Raising a lower bound a few operators at a time: one Mn–O σ and one π bond of MnO(NH)₂⁺

MnO(NH)₂⁺, trigonal planar at the metal. Bond lengths in Å: Mn–O 1.59. We keep 4 electrons in 4 atom-centred combinations of RHF/def2-SVP orbitals, and freeze the other 44. They are 1 = dz²(Mn→O), 2 = sp(O→Mn), 3 = dyz(Mn), 4 = py(O).

Let a_p and b_p remove an up and a down electron from orbital p, and E_pq = a_p†a_q + b_p†b_q. Then H = Σ h_pq E_pq + ½ Σ (pq|rs) (E_pq E_rs − δ_qr E_ps) is defined by these rounded integrals, with h_pq = h_qp and (pq|rs) = (qp|rs) = (rs|pq). Any others are set to zero. That can drop small repulsion integrals, apart from their mean field, which we add to h. With that and the rounding, this H is only a model of the active space. Energies are in millihartree.
h11 = −1951, h22 = −2736, h33 = −1831, h44 = −2478, h12 = −317, h34 = −122
(11|11) = 833, (11|22) = 401, (11|33) = 763, (11|44) = 334, (22|22) = 836, (22|33) = 379, (22|44) = 703, (33|33) = 778, (33|44) = 327, (44|44) = 751
(12|12) = 14, (13|13) = 20, (14|14) = 2, (23|23) = 5, (24|24) = 50, (34|34) = 6
(11|12) = −4, (11|34) = −25, (22|12) = 50, (22|34) = 8, (33|12) = −6, (33|34) = −26, (44|12) = 30, (44|34) = 5
(12|34) = 6, (13|24) = 5, (14|23) = 2, (14|24) = 5, (23|24) = 7

E₀ is the lowest energy of this finite-basis H for N↑ = 2 up and N↓ = 2 down electrons. Write u_p = a_p†a_p and d_p = b_p†b_p for the occupations. ⟨H⟩ is linear in the moments, the expectation values of normal-ordered products, which make up the reduced density matrices (RDMs). As H is real, we can take the state to be real, so that a product and its adjoint have the same moment. We also average every state over exchanging up and down, so that ⟨d1⟩ = ⟨u1⟩ and so on. Minimizing ⟨H⟩ over all values of the moments that meet a chosen set of necessary conditions is a semidefinite program, and gives a lower bound (the variational 2-RDM method, or bootstrap).

The N-representability conditions that we impose are:
- Sum rules: ⟨(N↑ − 2)X⟩ = ⟨(N↓ − 2)X⟩ = 0, where X is 1, a_p†a_q or b_p†b_q.
- Box bounds: a product of occupations has a moment between 0 and 1, and any other moment is within ±0.5.
- ⟨A†A⟩ ≥ 0 for each single operator A that is a product of one or two creators or annihilators.
- The square O†O has ⟨O†O⟩ ≥ 0 for every real combination O of the operators in a chosen basis, so that their moment matrix ⟨A†B⟩ is positive semidefinite. It has a block for each way of changing N↑ and N↓, up to exchanging them: a†a (with b†b and 1), a†b, aa, ba, a†a†, a†b†, a and a†. Complete blocks give the P (pair), Q (hole pair) and G (particle–hole) conditions.

This H is small enough to diagonalize, so we do that first. To make a trial state, we take the main kets of the exact lowest state, and optimize and round their amplitudes. This trial state, which we don't normalize, gives an upper bound. In its kets, pq creates the singlet pair a_p†b_q† + a_q†b_p†, and pp creates a_p†b_p†.
ψ = 50|12 44⟩ + 47|22 34⟩ + 38|22 44⟩ + 30|11 44⟩ + 28|12 34⟩ + 18|22 33⟩ + 10|11 34⟩ + 7|12 33⟩ + 2|11 33⟩ + |13 24⟩
Its energy is U ≈ −6918.370, and its correlation energy, counted from the determinant of its most occupied natural orbitals, is 95. The orbitals hold 0.67, 1.33, 0.55 and 1.45 electrons. By the gap we mean U minus the lower bound, and by a gain or loss a rise or fall of the lower bound. We also solve with complete blocks beforehand, and use that bound and E₀ to judge our progress and decide when to stop.

We start with the operators that come nearest to annihilating ψ, those whose ⟨A†A⟩ in ψ is under 0.1 times its average over all states with this number and spin:
Block aa: a2a1, a4a3
Block a†a†: a1†a2†, a3†a4†
The bound is then −8265.

At each step we look for single operators or small groups that would rule out the current minimizer, and shortlist them, mainly by cheap estimates that use ψ. We try each candidate by solving again, and keep the one that raises the bound most per operator. Those that we show or work through are picked afterwards: the winner, and a sample that favours large gains and violations. Choices are made before rounding, and ties or very near ties are broken arbitrarily. Gains, losses and computed bounds follow from the rounded gaps, so a very small gain or loss shows as zero. Moments, matrix entries, weights and other diagnostics are each rounded from unrounded values, so they can disagree in the last digits, or show as zero when small. Numbers are computed in floating point unless they are called proved. Proved bounds are rounded outwards, and the windows between them come from the printed numbers, as do percentages. By the minimizer we mean the optimal moments, taken near their analytic centre if they aren't unique.

The dual solution is a certificate: it writes ⟨H⟩ as the bound plus nonnegative terms, such as weighted squares. A term's slack is its value in ψ, so the slacks add up to the gap and show where the bound, or ψ, falls short. In a tight certificate, an operator's square can therefore have a large weight only if the operator nearly annihilates ψ. A certificate's split into squares isn't unique, so squares that we quote in different places can come from different splits.

Step 1. The gap is 1347. We try 22 candidates, and show 5.
Terms with most slack, taking at most one from each block: 190(0.5 − ⟨d3a1†a2⟩) has 74; 182(0.5 − ⟨d1a1†a2⟩) has 67.
The off-diagonal moments that lower the minimizer's energy most, relative to ψ, are ⟨d2a1†a2⟩ = −0.5 (0.30 in ψ; coefficient 200 in ⟨H⟩, counting every term with this moment), ⟨a1†a2⟩ = 0.5 (0.43 in ψ; coefficient −1268 in ⟨H⟩) and ⟨a3†a4⟩ = 0.5 (0.39 in ψ; coefficient −488 in ⟨H⟩).
Gains from some candidates: u3 and a3†a4 → 4; a1†b3 and a2†b3 → 105; b3a1 and b3a2 → 108; a1†b2†, a2†b1† and a2†b2† → 80; a1†b2†, a2†b2† and a4†b4† → 139.
A larger group can help where its members can't. So when progress is slow, we may also add many of a block's operators at once, and repeatedly drop those that the certificate needs least. Of the groups along the way that are small enough for one step (never over 14) and keep over 15% of the gain that the pruning starts with, we take the one that gains most per operator. Blocks that are hardly violated or lack fewer than four operators are left out. A dash means that the operators added gain too little to be worth pruning, or that pruning left no such group.
block | lowest eigenvalue if complete | missing operators | gain from all | group left by pruning | its gain | per operator
a†a | −4.8 | 33 | 1319 | 1, a1†a2, u2, u4, d2, b3†b4, d4 | 870 | 124
a†b | −1.5 | 16 | 958 | a1†b1, a1†b2, a1†b3, a1†b4, a2†b1, a2†b3, a2†b4, a3†b4, a4†b1, a4†b2, a4†b3, a4†b4 | 787 | 66
aa | −1.1 | 4 | 344 | a3a1, a4a1, a3a2, a4a2 | 344 | 86
ba | −1.7 | 16 | 818 | b1a1, b1a2, b2a2, b1a3, b2a3, b3a3, b1a4, b2a4, b3a4, b4a4 | 714 | 71
a†a† | −1.1 | 4 | 344 | a1†a3†, a1†a4†, a2†a3†, a2†a4† | 344 | 86
a†b† | −2.6 | 16 | 926 | a1†b1†, a2†b1†, a2†b2†, a3†b1†, a3†b2†, a3†b3†, a4†b1†, a4†b2†, a4†b3†, a4†b4† | 796 | 80
We keep the constant, a1†a2, u2, u4, d2, b3†b4 and d4.

In tables, O combines the new operators, and perhaps some already in the basis, so that its square has a negative average at the minimizer.

Steps 2 to 9, showing only what we keep:
step | gap | add | O | ⟨O†O⟩ | in ψ | gain
2 | 477 | b2†b1 | b2†b1 − 0.8 u4 + 0.6 a1†a2 + 0.6 b3†b4 | −1.5 | 0.66 | 106
3 | 371 | a2†a1 | a2†a1 + b2†b1 − 0.6 | −1.0 | 0.52 | 45
4 | 326 | b4†b3 | b2†b1 + b4†b3 − 0.7 u4 | −1.1 | 0.56 | 27
5 | 299.2 | a2†b2†, a4†b4† | a4†b4† + 0.9 a2†b2† | −0.84 | 0.086 | 46.9
6 | 252.3 | a3†a4 | b4†b3 + 0.9 a3†a4 + 0.6 b3†b4 − 0.7 | −1.2 | 0.67 | 20.7
7 | 231.6 | a1†b2† | a4†b4† + 0.8 a1†b2† | −0.62 | 0.20 | 26.5
8 | 205.1 | a3†b4† | a2†b2† + 0.8 a3†b4† | −0.55 | 0.23 | 25.3
9 | 179.8 | a2†b4†, a4†b2† | a2†b4† + a4†b2† | −0.91 | 0.11 | 45.1

Step 10. The gap is 134.7. We try 24 candidates, and show 9.
Off the diagonal, the energy is lowered most by ⟨d3a3†a4⟩ = 0.5 (0.08 in ψ; coefficient −104 in ⟨H⟩), ⟨a1†b1†b3a3⟩ = −0.5 (0.00 in ψ; coefficient 40 in ⟨H⟩), ⟨a1†b3†b1a3⟩ = −0.5 (0.00 in ψ; coefficient 40 in ⟨H⟩) and ⟨a2†b3†b2a4⟩ = −0.5 (0.00 in ψ; coefficient 28 in ⟨H⟩).
add | O | ⟨O†O⟩ | in ψ | gain
u3 | u3 − 0.8 b4†b3 − 0.5 b3†b4 | −0.66 | 0.42 | 9.0
a4†a1, b4†b2 | a4†a1 + 0.8 b4†b2 | −0.60 | 0.20 | 7.7
b1†b2 | b4†b3 − 0.7 d4 + 0.4 a1†a2 − 0.4 u4 + 0.3 a2†a1 + 0.3 b1†b2 | −0.032 | 0.11 | 3.1
d3 | d3 − 0.7 a2†a1 − 0.5 a1†a2 | −0.59 | 0.34 | 9.0
a2†b1, a4†b3 | a2†b1 − a4†b3 | −1.0 | 0.11 | 9.9
b1a1, b3a3 | b1a1 + b3a3 | −1.0 | 0.10 | 20.0
a1†b3† | a4†b2† + 0.7 a1†b3† | −0.41 | 0.27 | 3.4
a2†b3† | a4†b2† + 0.8 a2†b3† | −0.59 | 0.24 | 17.9
a3†b2† | a2†b4† + 0.8 a3†b2† | −0.59 | 0.24 | 17.9
We keep a2†b3†, which puts a pair into sp(O→Mn) and dyz(Mn). The operator a2†b3† + 1.7 a2†b4† puts an electron into the bonding combination of dyz(Mn) and py(O), φ3 + 1.7φ4 (where φ_p is orbital p), which already holds 0.95 down electrons. So its square averages to only 0.032 in ψ, against 0.28 for a2†b3† alone. The new certificate has a2†b3† in the square of a2†b4† + 0.39 a2†b3† + 0.2 a4†b2†, with weight 177, and its cross terms with a2†b3† supply all of the coefficient 28 of ⟨a2†b3†b2a4⟩ in ⟨H⟩.

Step 11. The gap is 116.8. We try 23 candidates, and show 10.
(a) The minimizer has ⟨a1†b4†b2a3⟩ = −0.5 (0.00 in ψ; coefficient 20 in ⟨H⟩), ⟨a1†b3†b1a3⟩ = −0.5 (0.00 in ψ; coefficient 40 in ⟨H⟩), ⟨u1⟩ = 0.35, ⟨u2⟩ = 0.65, ⟨u1u3⟩ = 0.06, ⟨u2u4⟩ = 0.43 and ⟨a1†a4†a3a2⟩ = 0.22. For O = b3†b1 + 0.9 a4†a2 + 0.8 a3†a1,
⟨O†O⟩ = 1.64[⟨u1⟩ − ⟨u1u3⟩] + 0.81[⟨u2⟩ − ⟨u2u4⟩] + 1.8⟨a1†b4†b2a3⟩ + 1.6⟨a1†b3†b1a3⟩ − 1.44⟨a1†a4†a3a2⟩ = 0.48 + 0.18 − 0.90 − 0.80 − 0.32 = −1.36, against 0.28 in ψ.
Adding a3†a1, a4†a2 and b3†b1 would constrain ⟨a1†b3†b1a3⟩ and ⟨a1†b4†b2a3⟩, whose box-bound terms have slack 20 + 10 = 30. They gain 21.5, though none of them helps alone.
(b) The minimizer has ⟨a1†b4†b2a4⟩ = −0.5 (0.00 in ψ; coefficient 20 in ⟨H⟩), ⟨u4⟩ = 0.72, ⟨u1d4⟩ = 0.27 and ⟨u2d4⟩ = 0.43. For O = a2†b4† + 0.9 a4†b1†,
⟨O†O⟩ = [1 − ⟨u2⟩ − ⟨u4⟩ + ⟨u2d4⟩] + 0.81[1 − ⟨u1⟩ − ⟨u4⟩ + ⟨u1d4⟩] + 1.8⟨a1†b4†b2a4⟩ = 0.06 + 0.16 − 0.90 = −0.68, against 0.24 in ψ.
Adding a4†b1† would constrain ⟨a1†b4†b2a3⟩ and ⟨a1†b4†b2a4⟩, whose box-bound terms have slack 10 + 10 = 20. It gains 18.6.
Gains from other candidates: a3†a1, b3†b1 and b4†b2 → 21.5; u3 → 8.5; a2†b1 and a4†b3 → 9.8; b1a1 and b3a3 → 20.0; a1†b1† → 4.5; a2†b1† → 3.6; a3†b1† → 3.2; a3†b3† → 4.9.
We keep a4†b1†, which puts a pair into dz²(Mn→O) and py(O). The operator a4†b1† + 1.5 a4†b2† puts an electron into the bonding combination of dz²(Mn→O) and sp(O→Mn), φ1 + 1.5φ2, which already holds 0.96 down electrons. So its square averages to only 0.019 in ψ, against 0.22 for a4†b1† alone. The new certificate has a4†b1† in the square of a4†b2† + 0.72 a4†b1† + 0.32 a2†b3† + 0.32 a2†b4†, with weight 44, and its cross terms with a4†b1† supply all of the coefficient 20 of ⟨a1†b4†b2a4⟩ in ⟨H⟩.

Step 12. The gap is 98.2. We try 22 candidates, and show 11.
Slack in each block or other part of the certificate, leaving out any that rounds to zero: box bounds 69, single operators 3, a†a 16, a†b† 10.
Terms with most slack: 40(0.5 + ⟨a1†b1†b3a3⟩) has 20; 40(0.5 + ⟨a1†b3†b1a3⟩) has 20; the square of u2 + 0.62 u4 + 0.61 d4 − 1.99 + … with weight 358 has 8.
(a) The minimizer has ⟨a1†b1†b3a3⟩ = −0.5 (0.00 in ψ; coefficient 40 in ⟨H⟩), ⟨a1†b3†b1a3⟩ = −0.5 (0.00 in ψ; coefficient 40 in ⟨H⟩), ⟨u1⟩ = 0.35, ⟨u3⟩ = 0.28 and ⟨u1u3⟩ = 0.06. For O = a1†a3 + 0.7 b1†b3 + 0.7 b3†b1,
⟨O†O⟩ = 1.49[⟨u3⟩ − ⟨u1u3⟩] + 0.49[⟨u1⟩ − ⟨u1u3⟩] + 1.4⟨a1†b3†b1a3⟩ + 1.4⟨a1†b1†b3a3⟩ = 0.33 + 0.14 − 0.70 − 0.70 = −0.93, against 0.45 in ψ.
Adding a1†a3, b1†b3 and b3†b1 would constrain ⟨a1†b1†b3a3⟩ and ⟨a1†b3†b1a3⟩, whose box-bound terms have slack 20 + 20 = 40. They gain 26.2, though none of them helps alone.
(b) The minimizer has ⟨a1†b1†b4a4⟩ = −0.5 (0.00 in ψ; coefficient 4 in ⟨H⟩), ⟨u4⟩ = 0.72, ⟨u1d1⟩ = 0 and ⟨u4d4⟩ = 0.47. For O = a4†b4† + 0.8 a1†b1†,
⟨O†O⟩ = [1 − 2⟨u4⟩ + ⟨u4d4⟩] + 0.64[1 − 2⟨u1⟩ + ⟨u1d1⟩] + 1.6⟨a1†b1†b4a4⟩ = 0.03 + 0.19 − 0.80 = −0.58, against 0.28 in ψ.
Adding a1†b1† would constrain ⟨a1†b1†b4a4⟩, whose box-bound term has slack 2. It gains 5.0.
(c) The minimizer has ⟨u3d3⟩ = 0. For O = b1a1 + b3a3,
⟨O†O⟩ = ⟨u1d1⟩ + ⟨u3d3⟩ + 2⟨a1†b1†b3a3⟩ = 0.00 + 0.00 − 1.00 = −1.00, against 0.10 in ψ.
Adding b1a1 and b3a3 would constrain ⟨a1†b1†b3a3⟩, whose box-bound term has slack 20. They gain 20.0.
Gains from other candidates: u1 → 7.7; u3 → 7.7; d3 → 7.8; a1†b3, a3†b1 and a4†b2 → 17.4; b3a1 and b1a3 → 15.5; a1†b3† → 4.7; a3†b2† → 2.6; a3†b3† → 4.9.
We keep b1a1 and b3a3.

Step 13. The gap is 78.2. We try 26 candidates, and show 9.
(a) The minimizer has ⟨d3a3†a4⟩ = 0.5 (0.08 in ψ; coefficient −104 in ⟨H⟩), ⟨u3⟩ = 0.28, ⟨u4⟩ = 0.72 and ⟨u3u4⟩ = 0. For O = u3 − 0.8 b4†b3 − 0.5 b3†b4,
⟨O†O⟩ = ⟨u3⟩ + 0.64[⟨u3⟩ − ⟨u3u4⟩] + 0.25[⟨u4⟩ − ⟨u3u4⟩] − 2.6⟨d3a3†a4⟩ = 0.28 + 0.18 + 0.18 − 1.30 = −0.66, against 0.42 in ψ.
Adding u3 would constrain ⟨d3a1†a2⟩ and ⟨d3a3†a4⟩, whose box-bound terms have slack 3 + 2 = 5. It gains 7.6.
(b) The minimizer has ⟨a1†b3†b1a3⟩ = −0.5 (0.00 in ψ; coefficient 40 in ⟨H⟩) and ⟨u1d3⟩ = 0.11. For O = b3a1 + b1a3,
⟨O†O⟩ = 2⟨u1d3⟩ + 2⟨a1†b3†b1a3⟩ = 0.22 − 1.00 = −0.78, against 0.11 in ψ.
Adding b3a1 and b1a3 would constrain ⟨a1†b3†b1a3⟩, whose box-bound term has slack 20. They gain 15.5, though neither helps alone.
(c) The minimizer has ⟨d1a1†a2⟩ = −0.23 (0.13 in ψ; coefficient −16 in ⟨H⟩), ⟨u1⟩ = 0.35, ⟨u2⟩ = 0.65, ⟨u1u2⟩ = 0, ⟨u1d2⟩ = 0.32 and ⟨a1†a2⟩ = 0.43. For O = a2†a1 + 0.9 d1 − 0.8 u2,
⟨O†O⟩ = [⟨u1⟩ − ⟨u1u2⟩] + 0.81⟨u1⟩ + 0.64⟨u2⟩ + 1.8⟨d1a1†a2⟩ − 1.6⟨a1†a2⟩ − 1.44⟨u1d2⟩ = 0.35 + 0.28 + 0.42 − 0.41 − 0.69 − 0.46 = −0.51, against 0.20 in ψ.
Adding d1 gains 7.6.
Gains from other candidates: a2†a3 and b2†b3 → 4.5; d3 → 7.6; a1†b1 and a3†b3 → 7.6; b2a2 → 5.0; a1†b1† → 5.0; a3†b2† → 2.6.
We keep b3a1 and b1a3.

Step 14. The gap is 62.7. We try 33 candidates, and show 12.
Terms with most slack: the square of u2 + 0.62 u4 + 0.6 d4 − 1.96 + … with weight 380 has 8; 10(0.5 + ⟨a2†b3†b2a3⟩) has 5.
(a) The minimizer has ⟨d1a3†a4⟩ = −0.29 (0.12 in ψ; coefficient −100 in ⟨H⟩), ⟨u1⟩ = 0.35, ⟨u3⟩ = 0.28, ⟨u4⟩ = 0.72, ⟨u3u4⟩ = 0 and ⟨a3†a4⟩ = 0.39. For O = u1 + 0.9 b4†b3 + 0.5 b3†b4 − 0.7,
⟨O†O⟩ = ⟨u1⟩ + 0.81[⟨u3⟩ − ⟨u3u4⟩] + 0.25[⟨u4⟩ − ⟨u3u4⟩] + 0.49 + 2.8⟨d1a3†a4⟩ − 1.4⟨u1⟩ − 1.96⟨a3†a4⟩ = 1.25 (diagonal) − 2.07 (cross terms) = −0.82, against 0.33 in ψ.
Adding u1 gains 8.3.
(b) The minimizer has ⟨a2†b2†b3a3⟩ = −0.5 (0.00 in ψ; coefficient 10 in ⟨H⟩), ⟨u2d2⟩ = 0.38 and ⟨u3d3⟩ = 0. For O = b3a3 + 0.7 b2a2,
⟨O†O⟩ = ⟨u3d3⟩ + 0.49⟨u2d2⟩ + 1.4⟨a2†b2†b3a3⟩ = 0.00 + 0.19 − 0.70 = −0.51, against 0.22 in ψ.
Adding b2a2 would constrain ⟨a2†b2†b3a3⟩, whose box-bound term has slack 5. It gains 6.3.
(c) The minimizer has ⟨a1†b1†b4a4⟩ = −0.5 (0.00 in ψ; coefficient 4 in ⟨H⟩), ⟨u1d1⟩ = 0 and ⟨u4d4⟩ = 0.47. For O = a4†b4† + 0.8 a1†b1†,
⟨O†O⟩ = [1 − 2⟨u4⟩ + ⟨u4d4⟩] + 0.64[1 − 2⟨u1⟩ + ⟨u1d1⟩] + 1.6⟨a1†b1†b4a4⟩ = 0.03 + 0.19 − 0.80 = −0.58, against 0.28 in ψ.
Adding a1†b1† would constrain ⟨a1†b1†b4a4⟩, whose box-bound term has slack 2. It gains 5.0.
Gains from other candidates: u3 → 8.3; b1†b2 → 2.9; d3 → 8.2; a1†b2, a2†b1 and a4†b3 → 7.8; b2a1 → 1.8; b4a1 → 0.5; b4a3 → 2.0; a3†b2† → 2.6; a3†b3† → 4.9.
We keep u1, which counts the up electrons in dz²(Mn→O). The operator u1 − 0.7 a1†a2 takes an electron from the antibonding combination of dz²(Mn→O) and sp(O→Mn), φ1 − 0.7φ2, which holds only 0.04 up electrons. So its square averages to only 0.055 in ψ, against 0.34 for u1 alone. The new certificate has u1 in the square of u1 + 0.46 a2†a1 − 0.4 u4 − 0.33 a1†a2 + …, with weight 290, and its cross terms with u1 supply −191 of the coefficient −1268 of ⟨a1†a2⟩ in ⟨H⟩.

Step 15. The gap is 54.4. We try 31 candidates, and show 8.
Slack by part: box bounds 22, a†a 16, ba 6, a†b† 10.
Off the diagonal, the energy is lowered most by ⟨a2†b4†b2a4⟩ = −0.06 (0.00 in ψ; coefficient 100 in ⟨H⟩), ⟨a1†b2†b4a3⟩ = −0.26 (0.00 in ψ; coefficient 20 in ⟨H⟩) and ⟨a2†b2†b4a4⟩ = −0.05 (0.00 in ψ; coefficient 100 in ⟨H⟩).
add | O | ⟨O†O⟩ | in ψ | gain
a1†b2, a2†b1, a4†b3 | a4†b3 − 0.7 a1†b2 − 0.6 a2†b1 | −0.82 | 0.13 | 7.3
b2a2 | b3a3 + 0.7 b2a2 | −0.49 | 0.22 | 4.7
b2a3 | b1a3 + 0.8 b3a1 − 0.4 b2a3 | −0.053 | 0.037 | 0.0
a1†b1† | a4†b4† + 0.7 a1†b1† | −0.47 | 0.22 | 2.1
a1†b3† | a4†b2† + 0.7 a1†b3† | −0.41 | 0.27 | 4.4
a3†b1† | a2†b4† + 0.7 a3†b1† | −0.41 | 0.27 | 3.9
a3†b2† | a2†b3† + a3†b2† | −0.48 | 0.56 | 3.0
a3†b3† | a2†b2† + 0.7 a3†b3† | −0.45 | 0.31 | 3.6
We keep b2a2, which takes a pair from sp(O→Mn).

Step 16. The gap is 49.7. We try 30 candidates, and show 10.
add | O | ⟨O†O⟩ | in ψ | gain
a2†a3, b2†b3, b4†b1 | a2†a3 + 0.7 b2†b3 + 0.7 b4†b1 | −1.3 | 0.13 | 8.3
a1†b2, a2†b1, a4†b3 | a4†b3 − 0.7 a1†b2 − 0.6 a2†b1 | −0.82 | 0.13 | 7.4
b3a2 | b3a1 + 0.8 b1a3 − 0.4 b3a2 | −0.052 | 0.037 | 0.0
b4a2 | b1a3 + 0.7 b4a2 | −0.39 | 0.27 | 3.3
b2a4 | b3a1 + 0.7 b2a4 | −0.39 | 0.27 | 3.3
b3a4 | b3a3 − 0.4 b3a4 | −0.039 | 0.0024 | 3.7
b4a4 | b1a1 + 0.7 b4a4 | −0.47 | 0.31 | 2.2
a1†b1† | a4†b4† + 0.7 a1†b1† | −0.47 | 0.22 | 2.7
a1†b3† | a4†b2† + 0.7 a1†b3† | −0.41 | 0.27 | 4.5
a3†b1† | a2†b4† + 0.7 a3†b1† | −0.41 | 0.27 | 3.9
We keep a1†b3†, which puts a pair into dz²(Mn→O) and dyz(Mn). The operator a1†b3† + 1.5 a2†b3† puts an electron into the bonding combination of dz²(Mn→O) and sp(O→Mn), φ1 + 1.5φ2, which already holds 0.96 up electrons. So its square averages to only 0.10 in ψ, against 0.45 for a1†b3† alone. The new certificate has a1†b3† in the square of a2†b4† + 0.63 a2†b3† + 0.26 a1†b3† + 0.26 a4†b2†, with weight 58, and its cross terms with a1†b3† supply all of the coefficient 8 of ⟨a1†b3†b2a4⟩ in ⟨H⟩.

Step 17. The gap is 45.2. We try 29 candidates, and show 7.
add | O | ⟨O†O⟩ | in ψ | gain
a2†a3, b2†b3, b4†b1 | a2†a3 + 0.7 b2†b3 + 0.7 b4†b1 | −1.3 | 0.13 | 8.3
a2†b1, a4†b3 | a2†b1 − a4†b3 | −0.40 | 0.11 | 3.6
b4a1 | b1a3 − 0.8 b4a1 | −0.20 | 0.24 | 3.3
b4a3 | b3a3 − 0.3 b4a3 | −0.036 | 0.0013 | 3.5
b3a4 | b3a3 − 0.3 b3a4 | −0.036 | 0.0013 | 3.5
a1†b1† | a4†b4† + 0.7 a1†b1† | −0.47 | 0.22 | 3.1
a2†b1† | a2†b1† + a3†b4† | −0.48 | 0.51 | 2.5
We keep b4a3, which takes a pair from dyz(Mn) and py(O). To see why b3a3 and b4a3 go together, note that b3a3|22 33⟩ = b4a3|22 34⟩. These kets have amplitudes 18 and 47 in ψ, so they cancel in b3a3 − 0.38 b4a3. Its square averages to 0.0018 in ψ, against 0.028 for b3a3 alone. The new certificate has b4a3 in the square of b3a3 − 0.35 b4a3 + 0.11 b2a2, with weight 89, and its cross terms with b4a3 supply −63 of the coefficient −104 of ⟨d3a3†a4⟩ in ⟨H⟩.

Step 18. The gap is 41.7. We try 28 candidates, and show 11.
Terms with most slack: the square of u2 + 0.75 d4 + 0.67 u4 − 2.17 + … with weight 308 has 8; the square of a2†b4† + 0.84 a4†b2† − 0.42 a4†b1† − 0.19 a2†b3† + … with weight 18 has 6; 10(0.5 + ⟨a2†b3†b2a3⟩) has 5.
(a) The minimizer has ⟨a1†b1†b4a4⟩ = −0.5 (0.00 in ψ; coefficient 4 in ⟨H⟩), ⟨u1⟩ = 0.33, ⟨u4⟩ = 0.71, ⟨u1d1⟩ = 0.07 and ⟨u4d4⟩ = 0.45. For O = a4†b4† + 0.7 a1†b1†,
⟨O†O⟩ = [1 − 2⟨u4⟩ + ⟨u4d4⟩] + 0.49[1 − 2⟨u1⟩ + ⟨u1d1⟩] + 1.4⟨a1†b1†b4a4⟩ = 0.03 + 0.20 − 0.70 = −0.47, against 0.22 in ψ.
Adding a1†b1† gains 5.3.
(b) The minimizer has ⟨a1†a3†a4a2⟩ = 0.02 (0.13 in ψ; coefficient 16 in ⟨H⟩). For A = a4†a3, B = u1, C = a1†a2 and D = u4,
⟨A†A⟩ = ⟨u3⟩ − ⟨u3u4⟩ = 0.290
⟨A†B⟩ = ⟨u1a3†a4⟩ = 0.140, ⟨B†B⟩ = ⟨u1⟩ = 0.332
⟨A†C⟩ = ⟨a1†a3†a4a2⟩ = 0.025, ⟨B†C⟩ = ⟨a1†a2⟩ = 0.424, ⟨C†C⟩ = ⟨u2⟩ − ⟨u1u2⟩ = 0.668
⟨A†D⟩ = ⟨a3†a4⟩ = 0.394, ⟨B†D⟩ = ⟨u1u4⟩ = 0.276, ⟨C†D⟩ = ⟨u4a1†a2⟩ = 0.312, ⟨D†D⟩ = ⟨u4⟩ = 0.71
So O = A − 0.9B + 0.7C − 0.5D has ⟨O†O⟩ = −0.052, against 0.090 in ψ.
Adding a4†a3 gains 0.7.
Gains from other candidates: a2†a3 and b2†b3 → 4.4; a4†a1 and b2†b3 → 3.5; a2†b1 and a4†b3 → 3.6; b2a1 → 1.7; b4a1 and b1a4 → 4.8; b1a2 → 4.0; b4a4 → 5.0; a1†b4† → 1.3; a2†b1† → 2.4.
We keep a1†b1†, which puts a pair into dz²(Mn→O). The operator a1†b1† + 1.5 a1†b2† puts an electron into the bonding combination of dz²(Mn→O) and sp(O→Mn), φ1 + 1.5φ2, which already holds 0.96 down electrons. So its square averages to only 0.10 in ψ, against 0.40 for a1†b1† alone. The new certificate has a1†b1† in the square of a2†b2† + 0.89 a1†b2† + 0.32 a1†b1† + 0.05 a4†b4† + …, with weight 116, and its cross terms with a1†b1† supply all of the coefficient 4 of ⟨a1†b1†b4a4⟩ in ⟨H⟩.

Step 19. The gap is 36.4. We try 27 candidates, and show 10.
(a) The minimizer has ⟨a1†b2†b3a4⟩ = −0.5 (0.00 in ψ; coefficient 8 in ⟨H⟩), ⟨u1d2⟩ = 0.26 and ⟨u3d4⟩ = 0.26. For O = b1a2 + b4a3,
⟨O†O⟩ = ⟨u1d2⟩ + ⟨u3d4⟩ + 2⟨a1†b2†b3a4⟩ = 0.26 + 0.26 − 1.00 = −0.48, against 0.51 in ψ.
Adding b1a2 gains 3.4.
(b) The minimizer has ⟨a1†b2†b4a3⟩ = −0.08 (0.00 in ψ; coefficient 20 in ⟨H⟩) and ⟨a1†b1†b4a3⟩ = −0.05 (0.00 in ψ; coefficient 0 in ⟨H⟩). For A = a3†b4†, B = a1†b2†, C = a1†b1† and D = a3†b3†,
⟨A†A⟩ = 1 − ⟨u3⟩ − ⟨u4⟩ + ⟨u3d4⟩ = 0.26
⟨A†B⟩ = ⟨a1†b2†b4a3⟩ = −0.077, ⟨B†B⟩ = 1 − ⟨u1⟩ − ⟨u2⟩ + ⟨u1d2⟩ = 0.26
⟨A†C⟩ = ⟨a1†b1†b4a3⟩ = −0.052, ⟨B†C⟩ = −⟨a1†a2⟩ + ⟨d1a1†a2⟩ = −0.293, ⟨C†C⟩ = 1 − 2⟨u1⟩ + ⟨u1d1⟩ = 0.40
⟨A†D⟩ = −⟨a3†a4⟩ + ⟨d3a3†a4⟩ = −0.316, ⟨B†D⟩ = ⟨a1†b2†b3a3⟩ = 0, ⟨C†D⟩ = ⟨a1†b1†b3a3⟩ = −0.03, ⟨D†D⟩ = 1 − 2⟨u3⟩ + ⟨u3d3⟩ = 0.44
So O = A + 0.9B + 0.7C + 0.7D has ⟨O†O⟩ = −0.17, against 0.075 in ψ.
Adding a3†b3† gains 3.6.
(c) The minimizer has ⟨u1⟩ = 0.33, ⟨u2⟩ = 0.67, ⟨u3⟩ = 0.29 and ⟨u4⟩ = 0.71. For O = a1†b2† + a4†b3†,
⟨O†O⟩ = [1 − ⟨u1⟩ − ⟨u2⟩ + ⟨u1d2⟩] + [1 − ⟨u3⟩ − ⟨u4⟩ + ⟨u3d4⟩] + 2⟨a1†b2†b3a4⟩ = 0.26 + 0.26 − 1.00 = −0.48, against 0.51 in ψ.
Adding a4†b3† gains 3.6.
Gains from other candidates: a2†a3 and b2†b3 → 4.5; a4†a3 → 2.0; a2†b1 and a4†b3 → 3.6; b2a1 → 0.0; b4a1 → 3.3; b1a4 → 3.3; a2†b1† → 3.4.
We keep a3†b3†, which puts a pair into dyz(Mn). Note that a3†b4†|12 34⟩ = −a3†b3†|12 44⟩. These kets have amplitudes 28 and 50 in ψ, so they cancel in a3†b4† + 0.56 a3†b3†. Its square averages to 0.046 in ψ, against 0.25 for a3†b4† alone. The new certificate has a3†b3† in the square of a4†b4† + 0.86 a3†b4† + 0.43 a3†b3† − 0.07 a2†b2† + …, with weight 91.

Step 20. The gap is 32.8. We try 26 candidates, and show 10.
Slack by part: box bounds 11.1, a†a 9.6, ba 3.0, a†b† 9.1.
(a) The minimizer has ⟨a1†b2†b3a4⟩ = −0.5 (0.00 in ψ; coefficient 8 in ⟨H⟩), ⟨u1d2⟩ = 0.27 and ⟨u3d4⟩ = 0.25. For O = b1a2 + b4a3,
⟨O†O⟩ = ⟨u1d2⟩ + ⟨u3d4⟩ + 2⟨a1†b2†b3a4⟩ = 0.27 + 0.25 − 1.00 = −0.48, against 0.51 in ψ.
Adding b1a2 gains 5.1.
(b) The minimizer has ⟨a1†b4†b2a3⟩ = −0.23 (0.00 in ψ; coefficient 20 in ⟨H⟩), ⟨u1⟩ = 0.34 and ⟨u3⟩ = 0.28. For O = a4†b3 − 0.9 a2†b1,
⟨O†O⟩ = [⟨u3⟩ − ⟨u3d4⟩] + 0.81[⟨u1⟩ − ⟨u1d2⟩] + 1.8⟨a1†b4†b2a3⟩ = 0.03 + 0.06 − 0.41 = −0.32, against 0.091 in ψ.
Adding a2†b1 and a4†b3 gains 3.6.
(c) The minimizer has ⟨u2⟩ = 0.66 and ⟨u4⟩ = 0.72. For O = a2†b1† + a3†b4†,
⟨O†O⟩ = [1 − ⟨u1⟩ − ⟨u2⟩ + ⟨u1d2⟩] + [1 − ⟨u3⟩ − ⟨u4⟩ + ⟨u3d4⟩] + 2⟨a1†b2†b3a4⟩ = 0.27 + 0.25 − 1.00 = −0.48, against 0.51 in ψ.
Adding a2†b1† gains 3.3.
Gains from other candidates: a2†a3 and b2†b3 → 4.6; a2†a3, b2†b3 and b4†b1 → 8.5; a4†a1 and b2†b3 → 3.7; b2a1 → 1.3; a1†b4† → 3.6; a3†b1† → 3.2; a4†b3† → 3.1.
We keep b1a2, which takes a pair from dz²(Mn→O) and sp(O→Mn). Note that b1a1|11 44⟩ = b1a2|12 44⟩. These kets have amplitudes 30 and 50 in ψ, so they cancel in b1a1 − 0.6 b1a2. Its square averages to 0.0058 in ψ, against 0.072 for b1a1 alone. The new certificate has b1a2 in the square of b1a1 − 0.56 b1a2 + 0.2 b3a3 − 0.12 b4a3 + …, with weight 61, and its cross terms with b1a2 supply all of the coefficient 8 of ⟨a1†b2†b3a4⟩ in ⟨H⟩.

Step 21. The gap is 27.68. We try 24 candidates, and show 10.
Terms with most slack: the square of u2 + 0.65 u4 + 0.48 d2 − 1.66 + … with weight 687 has 6; the square of a2†b4† − 0.88 a4†b1† − 0.34 a2†b3† + 0.25 a4†b2† + … with weight 14 has 6.
(a) The minimizer has ⟨a1†b3†b1a4⟩ = 0.23 (0.00 in ψ; coefficient 0 in ⟨H⟩), ⟨a1†b3†b1a3⟩ = −0.08 (0.00 in ψ; coefficient 40 in ⟨H⟩), ⟨u1d3⟩ = 0.08, ⟨u1d4⟩ = 0.27 and ⟨d1a3†a4⟩ = 0.13. For O = b3a1 + 0.8 b1a3 − 0.8 b1a4,
⟨O†O⟩ = 1.64⟨u1d3⟩ + 0.64⟨u1d4⟩ + 1.6⟨a1†b3†b1a3⟩ − 1.6⟨a1†b3†b1a4⟩ − 1.28⟨d1a3†a4⟩ = 0.13 + 0.17 − 0.13 − 0.37 − 0.17 = −0.37, against 0.12 in ψ.
Adding b1a4 gains 3.26.
(b) The minimizer has ⟨a1†b4†b1a4⟩ = −0.5 (0.00 in ψ; coefficient 4 in ⟨H⟩), ⟨u1⟩ = 0.34 and ⟨u4⟩ = 0.72. For O = a1†b4† + a4†b1†,
⟨O†O⟩ = 2[1 − ⟨u1⟩ − ⟨u4⟩ + ⟨u1d4⟩] + 2⟨a1†b4†b1a4⟩ = 0.42 − 1.00 = −0.58, against 0.44 in ψ.
Adding a1†b4† gains 3.95.
Gains from other candidates: a2†a3 and b2†b3 → 4.58; a2†b1 and a4†b3 → 3.63; b2a1 → 0.08; b4a1 → 3.26; b4a1 and b1a4 → 4.81; b2a3 → 0.00; a3†b1† → 3.00; a3†b2† → 2.49.
We keep a1†b4†, which puts a pair into dz²(Mn→O) and py(O). Note that a2†b4†|12 34⟩ = −a1†b4†|22 34⟩. These kets have amplitudes 28 and 47 in ψ, so they cancel in a2†b4† + 0.6 a1†b4†. Its square averages to 0.0044 in ψ, against 0.057 for a2†b4† alone. The new certificate has a1†b4† in the square of a2†b4† + 0.45 a1†b4† + 0.42 a2†b3† + 0.023 a4†b1† + …, with weight 191, and its cross terms with a1†b4† supply all of the coefficient 4 of ⟨a1†b4†b1a4⟩ in ⟨H⟩.

Step 22. The gap is 23.73. We try 22 candidates, and show 7.
Off the diagonal, the energy is lowered most by ⟨a2†b4†b2a4⟩ = −0.07 (0.00 in ψ; coefficient 100 in ⟨H⟩), ⟨a2†b3†b2a3⟩ = −0.5 (0.00 in ψ; coefficient 10 in ⟨H⟩), ⟨a1†b4†b2a3⟩ = −0.24 (0.00 in ψ; coefficient 20 in ⟨H⟩) and ⟨a1†b3†b1a3⟩ = −0.08 (0.00 in ψ; coefficient 40 in ⟨H⟩).
add | O | ⟨O†O⟩ | in ψ | gain
a2†a3, b2†b3 | a2†a3 + b2†b3 | −0.91 | 0.13 | 4.55
a2†b1, a4†b3 | a4†b3 − 0.9 a2†b1 | −0.34 | 0.091 | 3.97
b4a1 | b1a3 − 0.7 b4a1 | −0.17 | 0.20 | 4.24
b1a4 | b3a1 − 0.7 b1a4 | −0.17 | 0.20 | 4.24
b3a4 | b3a4 + 0.9 b1a2 − 0.9 b4a3 − 0.6 b2a2 | −0.11 | 0.037 | 0.07
a3†b2† | a2†b3† + a3†b2† | −0.47 | 0.56 | 2.38
a4†b3† | a3†b4† − a4†b3† + 0.9 a1†b2† + 0.6 a1†b1† | −0.12 | 0.035 | 0.07
We keep b4a1, which takes a pair from dz²(Mn→O) and py(O). Note that b3a1|12 34⟩ = b4a1|12 44⟩. These kets have amplitudes 28 and 50 in ψ, so they cancel in b3a1 − 0.56 b4a1. Its square averages to 0.0089 in ψ, against 0.057 for b3a1 alone. The new certificate has b4a1 in the square of b3a1 + 0.49 b1a3 − 0.4 b4a1, with weight 40, and its cross terms with b4a1 supply −32 of the coefficient −100 of ⟨d1a3†a4⟩ in ⟨H⟩.

Step 23. The gap is 19.49. We try 23 candidates.
Slack by part: box bounds 5.1, a†a 8.0, ba 0.8, a†b† 5.6.
As a check, we then solve for each operator not yet in block a†a, with these gains: a1†a3 → 0.00; a1†a4 → 0.00; a2†a3 → 0.00; a2†a4 → 0.00; a3†a1 → 0.00; a3†a2 → 0.00; u3 → 0.00; a4†a1 → 0.00; a4†a2 → 0.00; a4†a3 → 0.57; d1 → 0.20; b1†b2 → 1.61; b1†b3 → 0.00; b1†b4 → 0.00; b2†b3 → 0.00; b2†b4 → 0.00; b3†b1 → 0.00; b3†b2 → 0.00; d3 → 0.20; b4†b1 → 0.00; b4†b2 → 0.00.
And for each not yet in block ba: b2a1 → 0.10; b3a2 → 0.00; b4a2 → 0.08; b2a3 → 0.00; b1a4 → 0.16; b2a4 → 0.02; b3a4 → 0.05; b4a4 → 0.40.
And for each not yet in block a†b†: a2†b1† → 0.10; a3†b1† → 0.70; a3†b2† → 3.68; a4†b3† → 0.06.
The best of these is also the best of our candidates. We keep a3†b2†, which puts a pair into sp(O→Mn) and dyz(Mn). The new certificate has a3†b2† in the square of a4†b1† − 0.7 a3†b2† − 0.53 a2†b3† − 0.45 a2†b4† + …, with weight 13, and its cross terms with a3†b2† supply all of the coefficient 10 of ⟨a2†b3†b2a3⟩ in ⟨H⟩.

Step 24. The gap is 15.81. We try 23 candidates, and show 9.
Terms with most slack: the square of u2 + 0.77 u4 + 0.59 d4 − 1.93 + … with weight 567 has 5.9; the square of a4†b2† − 0.76 a2†b3† − 0.53 a1†b3† − 0.32 a1†b4† + … with weight 34 has 4.5.
Off the diagonal, the energy is lowered most by ⟨a2†b4†b2a4⟩ = −0.07 (0.00 in ψ; coefficient 100 in ⟨H⟩), ⟨a2†b2†b4a4⟩ = −0.030 (0.000 in ψ; coefficient 100 in ⟨H⟩) and ⟨a1†b4†b2a3⟩ = −0.14 (0.00 in ψ; coefficient 20 in ⟨H⟩).
add | O | ⟨O†O⟩ | in ψ | gain
b1†b2 | b4†b3 − 0.9 b2†b1 + 0.9 d2 − 0.8 d4 + 0.46 b1†b2 − 0.4 b3†b4 | −0.025 | 0.028 | 1.82
d3 | u1 + u2 − d3 − d4 | −0.025 | 0 | 0.53
a2†b1, a2†b2, a4†b3 | a4†b3 − 0.9 a2†b1 + 0.6 a2†b2 | −0.33 | 0.038 | 2.78
b4a2, b2a3, b2a4 | b4a1 + b2a3 − 0.7 b4a2 − 0.7 b2a4 | −0.51 | 0.093 | 4.39
b2a3 | b3a1 − 0.9 b2a3 + 0.8 b1a3 − 0.7 b4a1 | −0.29 | 0.086 | 0.73
b1a4 | b3a1 + b1a3 − 0.7 b4a1 − 0.7 b1a4 | −0.18 | 0.052 | 0.74
b2a4 | b3a1 − 0.5 b4a1 + 0.3 b2a4 | −0.013 | 0.044 | 0.32
a3†b1† | a2†b3† + a3†b2† + 0.5 a1†b3† + 0.5 a3†b1† | −0.054 | 0.13 | 0.10
a4†b3† | a2†b2† − 0.7 a4†b3† + 0.5 a1†b2† − 0.5 a3†b3† | −0.044 | 0.025 | 0.07
We keep b1†b2, which moves an electron from sp(O→Mn) to dz²(Mn→O).

With 34 operators added, the bound is −6932.36 and the gap is 13.99. We stop here to keep the program small.

Gains from completing one block: a†a → 11.23; a†b → 7.99; aa → 4.37; ba → 4.91; a†a† → 4.37; a†b† → 0.54.
Completing every block, which gives all of P, Q and G, would leave a gap of 2.505. Adding the T1 and T2 conditions as well, ⟨O†O + OO†⟩ ≥ 0 for every cubic O, would leave 0.258.

To see which of the first 18 choices still matter, we take each out of the final basis in turn:
operators | gain when added | loss if removed now
1, a1†a2, u2, u4, d2, b3†b4, d4 | 870 | 385
b2†b1 | 106 | 11.00
a2†a1 | 45 | 0.42
b4†b3 | 27 | 24.3
a2†b2†, a4†b4† | 46.9 | 82.5
a3†a4 | 20.7 | 10.79
a1†b2† | 26.5 | 23.8
a3†b4† | 25.3 | 23.2
a2†b4†, a4†b2† | 45.1 | 85.0
a2†b3† | 17.9 | 8.34
a4†b1† | 18.6 | 6.87
b1a1, b3a3 | 20.0 | 24.7
b3a1, b1a3 | 15.5 | 22.8
u1 | 8.3 | 0.94
b2a2 | 4.7 | 0.38
a1†b3† | 4.5 | 14.03
b4a3 | 3.5 | 6.02
a1†b1† | 5.3 | 7.15

A cheaper search takes the candidate with the highest score per operator at each step, without trying the others. Let −v be the lowest eigenvalue that the candidate's block would have at the minimizer, and s the average in ψ of that eigenvector's square. From the same start, each score picks up to 13 operators, and stops sooner if it finds no candidate that fits. These are its picks, and the gap after each:
By the violation v: a1†b2†, a2†b1† and a2†b2† → 1267; a4†b4† → 1207; a1†b1† → 1191; a3†b3† → 1160; a3†b4† → 1138; a1†b4†, a2†b3† and a2†b4† → 862; a1†b3† → 526; a4†b2† → 450; a4†b3† → 439.
By the relative violation v/(v + s): a1†b3 and a2†b3 → 1242; a2†b4 → 1223; a1†b4 → 1173; a4†b1 → 1151; a3†b1 → 987; a4†b2 → 932; a3†b2 → 861; b3a1 and b3a2 → 800; b1a3 → 785; b4a1 → 785; b4a2 → 782.
By their product v²/(v + s): a1†b2†, a2†b1† and a2†b2† → 1267; a4†b4† → 1207; a3†b4† → 1185; a1†b1† → 1169; a3†b3† → 1138; a1†b4†, a2†b3† and a2†b4† → 862; a1†b3† → 526; a4†b2† → 450; a4†b3† → 439.
The search above, which also added many operators at once and pruned them, left 231.6 after 13 operators.

For a proof in whole numbers, we take the conditions that we chose, and leave out operators or split blocks wherever that loses little. We then search for whole numbers near their sum-of-squares certificate for 2⟨H⟩, by lattice reduction and simulated annealing. Each Gram matrix Z below is given by its lower triangle. It is positive semidefinite, since in Gaussian elimination every pivot is positive, and so Σ Z_AB ⟨A†B⟩ ≥ 0.

1: 5219
u2: −2325 1174
d4: −1911 774 800
d2: −1725 729 566 749
u4: −1660 699 648 509 607
a2†a1: 824 −498 −214 −288 −239 337
b4†b3: 725 −233 −403 −99 −303 −32 328
u1: 76 20 −40 −76 −114 63 −3 204
b2†b1: 174 −19 −18 −201 −39 −13 −61 38 145
a1†a2: −743 356 256 233 271 −170 −87 −73 −11 144
b1†b2: −402 175 110 217 87 −79 23 0 −74 41 78
b3†b4: −311 122 145 80 95 −24 −82 15 11 30 17 33
a3†a4: −240 90 105 55 112 −18 −72 −33 0 48 −3 12 29
Pivots: 5219, 138, 57, 33, 44, 8.8, 1.1, 1.3, 0.27, 0.02, 0.03, 0.05, 0.009

b3a3: 158
b1a1: 29 79
b1a2: −13 −45 28
b4a3: −52 −15 8 18
b2a2: 5 12 −9 −3 4
Pivots: 158, 74, 2.3, 0.34, 0.10

b3a1: 70
b1a3: 40 23
b4a1: −35 −20 18
Pivots: 70, 0.14, 0.50

a1†a2†: 418
a3†a4†: 12 48
Pivots: 418, 48

a4†b4†: 449
a2†b2†: 100 270
a1†b2†: 20 242 263
a3†b4†: 245 31 20 168
a1†b1†: 4 106 125 15 62
a3†b3†: 84 5 13 70 11 33
Pivots: 449, 248, 34, 2.8, 0.40, 0.19

a2†b4†: 413
a2†b3†: 224 190
a4†b2†: 100 14 136
a1†b3†: 135 110 8 69
a4†b1†: 20 20 50 20 63
a1†b4†: 114 60 0 45 4 53
a3†b2†: 14 10 −14 0 −31 0 21
Pivots: 413, 69, 88, 5.0, 11, 0.25, 0.34

Sum rules: (N↑ − 2)(−2996 + 1606 u1 − 48 a1†a2 + 132 u2 + 1364 u3 − 134 a3†a4 − 50 u4 + 1525 d1 − 268 b1†b2 − 60 d2 + 1365 d3 − 244 b3†b4 − 243 d4)
Subtract the averages of all these from 2⟨H⟩. For example, these coefficients of 2⟨H⟩ split as follows:
⟨a1†a2⟩: −2536 = −1838 (a†a) − 1282 (a†b†) + 584 (sum rules)
⟨a3†a4⟩: −976 = −458 (a†a) − 1140 (a†b†) + 622 (sum rules)
⟨u1a3†a4⟩: −200 = −66 (a†a) − 134 (sum rules)
⟨u4a1†a2⟩: 200 = 248 (a†a) − 48 (sum rules)
⟨d2a1†a2⟩: 400 = 202 (a†a) − 18 (ba) + 484 (a†b†) − 268 (sum rules)
⟨d4a1†a2⟩: 240 = 180 (a†a) + 328 (a†b†) − 268 (sum rules)
The remainder is −13867 + 56⟨u1u2⟩ + 2⟨u1u3⟩ + 312⟨u3u4⟩, which by the box bounds is at least −13867.
So E₀ ≥ −13867/2. The computed bound was −6932.36, so this shorter proof gives up 1.14.

With the trial state, we have proved −6933.50 ≤ E₀ ≤ −6918.36, a window of 15.14, or 16% of ψ's correlation energy. Our earlier diagonalization gave E₀ ≈ −6918.55, so the lower bound is off by 14.95 and the upper by 0.19.